Three-photon Rabi model with a Stark term and a Kerr term: fourth level of a sector

A doublet (σz = ±1, σ₊ = σ₋† = |↑⟩⟨↓|) couples to an untruncated oscillator a. In units of a's quantum,
H = a†a + 2.5σz − 0.25σz a†a + 0.05a†²a² + 0.05(a³ + a†³)(σ₊ + σ₋).
Enclose the fourth-lowest eigenvalue E among the states that H connects to |0,↑⟩ (no quanta).

Bounds and percentage ranges are rounded outwards (lower ends down, upper ends up). Gaps and percentage errors come from the printed numbers.

a³σ₋ annihilates |0,↑⟩, and a†³σ₋ and a†³σ₊ alternately generate |0,↑⟩, |3,↓⟩, |6,↑⟩, |9,↓⟩, |12,↑⟩, …. In this chain d(n) = ⟨n|H|n⟩ and β(n) = ⟨n−1|H|n⟩², counting sites from 0.
|6j,↑⟩: d(2j) = 6j + 2.5 − 0.25(6j) + 0.05(6j)(6j−1) = 1.8j² + 4.2j + 2.5, β(2j) = 0.0025(6j)(6j−1)(6j−2).
|6j+3,↓⟩: d(2j+1) = (6j+3) − 2.5 + 0.25(6j+3) + 0.05(6j+3)(6j+2) = 1.8j² + 9j + 1.55, β(2j+1) = 0.0025(6j+3)(6j+2)(6j+1).
Thus d = 2.5, 1.55, 8.5, 12.35, 18.1, 26.75, 31.3, 44.75, … and β = 0, 0.015, 0.3, 1.26, 3.3, 6.825, 12.24, 19.95, ….

For any weight q > 0, a link can lower the energy by at most qψ(n)² + (β/q)ψ(n−1)², by a completed square. So H ≥ diag R, with R(n) = d(n) − q(n) − β(n+1)/q(n+1) and q(0) = 0. For the tail, q(2j) = 0.04(6j)(6j−1) and q(2j+1) = 0.05(6j+3)(6j+2) give
R(2j) = 1.8j² + 4.2j + 2.5 − 0.04(6j)(6j−1) − 0.05(6j+1) = 0.36j² + 4.14j + 2.45,
R(2j+1) = 1.8j² + 9j + 1.55 − 0.05(6j+3)(6j+2) − 0.0625(6j+4) = 7.125j + 1.
Beyond site 6, R(n) ≥ R(7) = 22.375 ≥ x = 12.102, so there the pivots of H − x, eliminated inwards by p(n) = d(n) − x − β(n+1)/p(n+1), are at least q(n). From q(7) = 21, rounding down:
p(6): 19.198 − 19.95/21 → 18.248
p(5): 14.648 − 12.24/18.248 → 13.977
p(4): 5.998 − 6.825/13.977 → 5.509
p(3): 0.248 − 3.3/5.509 → −0.352
p(2): −3.602 + 1.26/0.352 → −0.023
p(1): −10.552 + 0.3/0.023 → 2.491
p(0): −9.602 − 0.015/2.491 → −9.609
With three negative pivots, Sylvester's law of inertia allows at most three levels below x, so E ≥ 12.102.

Cutting the chain after site 6 can only raise each level (Ritz). At x = 12.104, rounding up:
p(6): 19.196 → 19.196
p(5): 14.646 − 12.24/19.196 → 14.009
p(4): 5.996 − 6.825/14.009 → 5.509
p(3): 0.246 − 3.3/5.509 → −0.353
p(2): −3.604 + 1.26/0.353 → −0.034
p(1): −10.554 + 0.3/0.034 → −1.73
p(0): −9.604 + 0.015/1.73 → −9.595
Four are negative, so E < 12.104.

Likewise, with more digits and enough sites to converge, for levels 1 to 5:
level | uncoupled | lower | upper
1 | 1.55 | 1.4915 | 1.4916
2 | 2.5 | 2.5147 | 2.5148
3 | 8.5 | 8.2126 | 8.2127
4 | 12.35 | 12.1033 | 12.1034
5 | 18.1 | 17.8540 | 17.8541
Levels 1 and 2 stay at least 1.02 apart.

Levels 3 to 5 have the mean spacing D ≈ 4.82. Each row is a separate certificate, whose pivots keep more digits than the worked ones.
last site kept | lower (pivots) | upper (chain cut there) | gap/D | time
3 | 12.07 | 12.66 | 0.12 | 5 ms
4 | 12.088 | 12.145 | 0.012 | 5 ms
5 | 12.1022 | 12.1054 | 6.6e-4 | 5 ms
6 | 12.10335 | 12.10347 | 2.5e-5 | 5 ms
7 | 12.1033939 | 12.1033970 | 6.4e-7 | 5 ms
8 | 12.103395089 | 12.103395156 | 1.4e-8 | 5 ms

The uncertified eigenvector's largest weights are 82.5% on |9,↓⟩, 9.0% on |12,↑⟩ and 8.1% on |6,↑⟩, with ⟨a†a⟩ ≈ 9.04 and ⟨σz⟩ ≈ −0.658. Second-order perturbation theory about site 3 gives 12.35 + 1.26/3.85 − 3.3/5.75 ≈ 12.1033597, which is too low by 7.3e-4% to 7.4e-4% of D.